Three proposed lower bounds for 7 electrons (5 up, 2 down) in a 2D trap

In the 2D continuum and in oscillator units, 7 electrons (5 up, 2 down) have H = Σ (pᵢ² + rᵢ²)/2 + Σ 6/rᵢⱼ, with 21 pairs. E is the lowest energy.
Test these claims.
(a) The oscillator shells give at least 14, and by convexity the classical potential energy is at least 189/42^(1/3), so E ≥ 14 + 189/42^(1/3).
(b) The ground state without repulsion, at 14, has a mean rᵢⱼ² of 13/3. By Jensen's inequality E ≥ 14 + 126/√(13/3).
(c) Use 1/r ≥ 3/(2·3.7) − r²/(2·3.7³). An antisymmetric state of 7 fermions needs 11 quanta, so E ≥ 1 + 17·√(1 − 42/3.7³) + 189/3.7.

Final and intermediate bounds are rounded outwards (lower ones down, upper ones up) unless marked otherwise, with their coefficients rounded in the safe direction. The gap comes from the printed bounds.

1. A determinant. Fill the unit oscillator's orbitals, labelled by right and left circular quanta: (0,0) (1,0) (0,1) (2,0) (0,2) for spin up; (0,0) (1,0) for spin down. The pair distribution follows from the form factors ⟨a|e^(ik·r)|b⟩, quoted without e^(−x/2), where x = k²/2. Each mode contributes the Laguerre polynomial Lₙ(y) on the diagonal, and the squared modulus (m!/n!)y^(n−m)[Lₘ^(n−m)(y)]² between m < n quanta, with y = x/2. The squared form factors between different orbitals are x/2 for (0,0)(1,0), (0,0)(0,1); x²/8 for (0,0)(2,0), (0,0)(0,2); x²/4 for (1,0)(0,1); x − x²/2 + x³/16 for (1,0)(2,0), (0,1)(0,2); x³/16 for (1,0)(0,2), (0,1)(2,0); x⁴/64 for (2,0)(0,2).
The diagonal form factors sum to 7 − 7x/2 + x²/4, whose square is 49 − 49x + 63x²/4 − 7x³/4 + x⁴/16.
Exchange removes the sum of all squared moduli, 5 + 2x² + x⁴/16 (spin up) and 2 + x²/4 (spin down).
Halving the rest, Σ⟨e^(ik·rᵢⱼ)⟩ = (21 − 49x/2 + 27x²/4 − 7x³/8)e^(−x). By Fourier transformation, xʲe^(−x) adds to ⟨rˢ⟩ the Gaussian's value times (−s/2)(1 − s/2)…(j − 1 − s/2).
In Σ⟨1/rᵢⱼ⟩ the powers of x count as 1, 1/2, 3/4, 15/8 times √(π/2), which gives (21 − 49/4 + 81/16 − 105/64)·√(π/2) ≤ 15.256.
No particle can lose a quantum, so the centre of mass is in its ground state, and the relative motion has the oscillator energy 7 + 6 = 13, half of it kinetic.

2. The upper bound. Stretching only the relative coordinates by t gives ⟨H⟩ ≤ 1 + 13/(2t²) + 13t²/2 + 91.536/t. At t = 1.96, E ≤ 74.37.

3. A bound that holds. 1/r is convex in r², so 1/r ≥ 3/(2d) − r²/(2d³) for any d > 0, which leaves a solvable oscillator. The sum of rᵢⱼ² is the particle number times the sum of squared distances from the centre of mass, so only the relative modes soften, to a frequency Ω. Here Ω² = 1 − 42/d³ and the constant is 189/d. Filling shells, the relative modes give at least 13Ω. At and near the optimized d:
d = 3.6: Ω = √(1 − 42/3.6³) ≥ 0.3159 and E ≥ 1 + 13·0.3159 + 189/3.6 ≥ 57.60
d = 4.5: Ω = √(1 − 42/4.5³) ≥ 0.7342 and E ≥ 1 + 13·0.7342 + 189/4.5 ≥ 52.54

4. The claims.
(a) comes to about 68.37, which the bounds here don't decide. The argument fails. Both numbers use the whole trap.
(b) comes to 74.52 (rounded down), and is false: the trial state lies at least 0.15 below it. Jensen's inequality needs the mean rᵢⱼ² of the interacting state, which is free to expand.
(c) comes to about 59.11, which the bounds here don't decide. The argument fails. The spatial function is antisymmetric only within the 5 up and the 2 down, which needs seven quanta.

Result: 57.60 ≤ E ≤ 74.37. The gap is 27.8% of the trial energy's rise above the free level, 74.37 − 14 = 60.37.